Pairing of 28 active spin-½ atoms in shells of a 2:1 prolate trap: quasi-spin bounds

The model keeps seven levels at ε = 0, 1, 2, 3, 4, 5, 6 (in model units), with room for Ω = 1, 1, 3, 3, 6, 6, 10 time-reversed pairs. All 28 spin-½ atoms are paired (seniority 0). With p_j pairs in level j, and S₊ = Σ S_j₊ creating a pair in any state,
H = 2 p₂ + 4 p₃ + 6 p₄ + 8 p₅ + 10 p₆ + 12 p₇ − G S₊S₋, G = 0.5.
Bound the lowest energy E in this sector.

Bounds are rounded outwards (lower ones down, upper ones up), and the terms that go into them to the safe side. Gaps come from the printed numbers, unless stated otherwise.

The levels are quasi-spins 1/2, 1/2, 3/2, 3/2, 3, 3, 5, with S_j₊S_j₋ = p_j(Ω_j − p_j + 1). The Fermi sea p = (1, 1, 3, 3, 6, 0, 0) gives E ≤ 80 − 0.5·(1·1 + 1·1 + 3·1 + 3·1 + 6·1) = 73. The total quasi-spin is ≤ 15, so its Casimir gives S₊S₋ ≤ 14·17 = 238 and E ≥ 80 − 0.5·238 = −39. The state φ that attains 238 fills each level to 7/15, and has energy (7/15)·260 − 119 ≤ 2.4.

Cauchy–Schwarz. Here the hole ordering S₊S₋ = S₋S₊ − 2 does better. With weights w = 0.05, 0.06, 0.1, 0.1, 0.19, 0.19, 0.31 of sum 1, S₋S₊ ≤ Σ S_j₋S_j₊/w_j, so H ≥ Σ f_j(p_j) + 1 with convex f_j:
f₁ = −(0.5/0.05)(p + 1)(1 − p), increments 10.0
f₂ = 2 p − (0.5/0.06)(p + 1)(1 − p), increments 10.3
f₃ = 4 p − (0.5/0.1)(p + 1)(3 − p), increments −1.0, 9.0, 19.0
f₄ = 6 p − (0.5/0.1)(p + 1)(3 − p), increments 1.0, 11.0, 21.0
f₅ = 8 p − (0.5/0.19)(p + 1)(6 − p), increments −2.5, 2.7, 8.0, 13.3, 18.5, 23.8
f₆ = 10 p − (0.5/0.19)(p + 1)(6 − p), increments −0.5, 4.7, 10.0, 15.3, 20.5, 25.8
f₇ = 12 p − (0.5/0.31)(p + 1)(10 − p), increments −0.9, 2.3, 5.5, 8.8, …, 28.1
The 14 smallest increments end at 10.0 (next: 10.3) and give p = (1, 0, 2, 1, 3, 3, 4), so E ≥ 0 − 8.34 − 7 − 14 − 7.58 − 1.58 − 0.39 + 1 ≥ −37.9.

Pair vibrations (RPA). Close the lowest five levels, with 14 pairs and energy 80. Let b = S_j₋/√Ω_j above and S_j₊/√Ω_j below. Then b†b is at most the number of excitations and [b, b†] ≤ 1, so Bogoliubov's sum of squares for true bosons, if stable, still bounds H from below. Give the bosons the coupling 0.058, and bound the other 0.442 of G by the Casimir. The modes solve
1/z + 1/(z − 2) + 3/(z − 4) + 3/(z − 6) + 6/(z − 8) + 6/(10 − z) + 10/(12 − z) = 1/0.058.
At z = 8.91 the left side is at most 0.113 + 0.145 + 0.611 + 1.031 + 6.594 + 5.505 + 3.237 < 1/0.058, so this chemical potential is stable, and the roots below that are ≤ 0.06, 2.06, 4.18, 6.2 and 8.91. Their shifts from the closed levels give the zero-point energy, so E ≥ 80 − (0.06 − 0) − (2.06 − 2) − (4.18 − 4) − (6.2 − 6) − (8.91 − 8) − 0.442·238 ≥ −26.7.

Two-level pieces. Write H as a sum of six pieces, each with one step of the spectrum and a share of G, so that E is at least the sum of their minima. With q pairs above level k, a piece is tridiagonal in q, for two quasi-spins that Perron–Frobenius makes maximal.
k | piece | quasi-spins | q | lowest ≥
1 | 2 q − 0.005 S₊S₋ | 1/2, 29/2 | 13 to 14 | 24.88
2 | 2 q − 0.045 S₊S₋ | 1, 14 | 12 to 14 | 14.31
3 | 2 q − 0.09 S₊S₋ | 5/2, 25/2 | 9 to 14 | 0.37
4 | 2 q − 0.115 S₊S₋ | 4, 11 | 6 to 14 | −8.59
5 | 2 q − 0.125 S₊S₋ | 7, 8 | 0 to 14 | −16.88
6 | 2 q − 0.12 S₊S₋ | 10, 5 | 0 to 10 | −21.09
Piece 1 has diagonal (24.89, 26.88) and off-diagonal −0.005·(√224). Shifted by −24.88, its pivots are 0.0100, 1.4 > 0.
Piece 2 has diagonal (14.73, 16.55, 18.55) and off-diagonal −0.045·(√416, √420). Shifted by −14.31, its pivots are 0.420, 0.234, 0.61 > 0.
Piece 3 has diagonal (3.78, 4.88, 6.34, 8.16, 10.34, 12.88) and off-diagonal −0.09·(√800, √1320, √1512, √1352, √840). Shifted by −0.37, its pivots are 3.41, 2.61, 1.87, 1.25, 1.22, 6.9 > 0.
Summing all six, E ≥ −7.00.

Barta. No off-diagonal element of H is positive, so E is at least the least local energy Hψ/ψ of any ψ > 0. With the amplitude Π x_j^p_j on each placement of the 14 pairs, Hψ/ψ = Σ 2ε_j p_j − G[14 + (Σ p_j/x_j)(Σ (Ω_j − p_j) x_j)]. For x = 1, 0.924, 0.856, 0.771, 0.666, 0.572, 0.51, the five lowest of the 2,779 fillings p and the highest are
(0, 0, 0, 0, 0, 4, 10): 160 − 0.5·(14 + 26.601·11.945) ≥ −5.88
(1, 0, 0, 0, 0, 3, 10): 150 − 0.5·(14 + 25.853·11.517) ≥ −5.88
(1, 1, 3, 3, 6, 0, 0): 80 − 0.5·(14 + 18.487·8.532) ≥ −5.87
(1, 0, 0, 0, 0, 6, 7): 144 − 0.5·(14 + 25.2151·11.331) ≥ −5.86
(1, 0, 0, 0, 0, 4, 9): 148 − 0.5·(14 + 25.641·11.455) ≥ −5.86
(0, 0, 0, 3, 6, 0, 5): 126 − 0.5·(14 + 22.704·10.474) ≥ 0.09
So E ≥ −5.88.

The projected BCS state (S₁₊ + 0.89 S₂₊ + 0.78 S₃₊ + 0.68 S₄₊ + 0.59 S₅₊ + 0.52 S₆₊ + 0.45 S₇₊)¹⁴|0⟩/14! has a squared norm of about 37.0, the t¹⁴ coefficient of (1 + t) (1 + 0.7921 t) (1 + 0.6084 t)³ (1 + 0.4624 t)³ (1 + 0.3481 t)⁶ (1 + 0.2704 t)⁶ (1 + 0.2025 t)¹⁰. It has ⟨p⟩ ≈ 0.740, 0.691, 1.89, 1.68, 2.93, 2.54, 3.53 and, from unrounded values, Σ 2ε_j⟨p_j⟩ ≤ 110.1963 and ⟨S₊S₋⟩ ≥ 226.9371, so E ≤ 110.1963 − 0.5·226.9371 ≤ −3.272. Barta's least and greatest local energies Hψ/ψ for a converged ψ > 0 (2,779 components, 0.1 s) give −3.277 ≤ E ≤ −3.276, with ⟨p⟩ ≈ 0.739, 0.687, 1.88, 1.68, 2.94, 2.52, 3.55. That upper bound is a gain of 76.276 on the sea, of which this projected state misses 0.0052%.

The column G = 0.5 gives the gap from each lower bound above to −3.276, as a share of that gain. The other two use their own gains, and retuned, unrounded bounds.
method | G = 0.125 | G = 0.5 | G = 2 | time
Casimir | 438% | 47% | 9.8% | <1 ms
Cauchy–Schwarz | 94% | 45% | 39% | 0.2 s
bosons | 199% | 31% | 6.7% | 0.3 s
two-level pieces | 90% | 4.9% | 0.27% | 0.2 s
Barta | 72% | 3.4% | 0.19% | 90 ms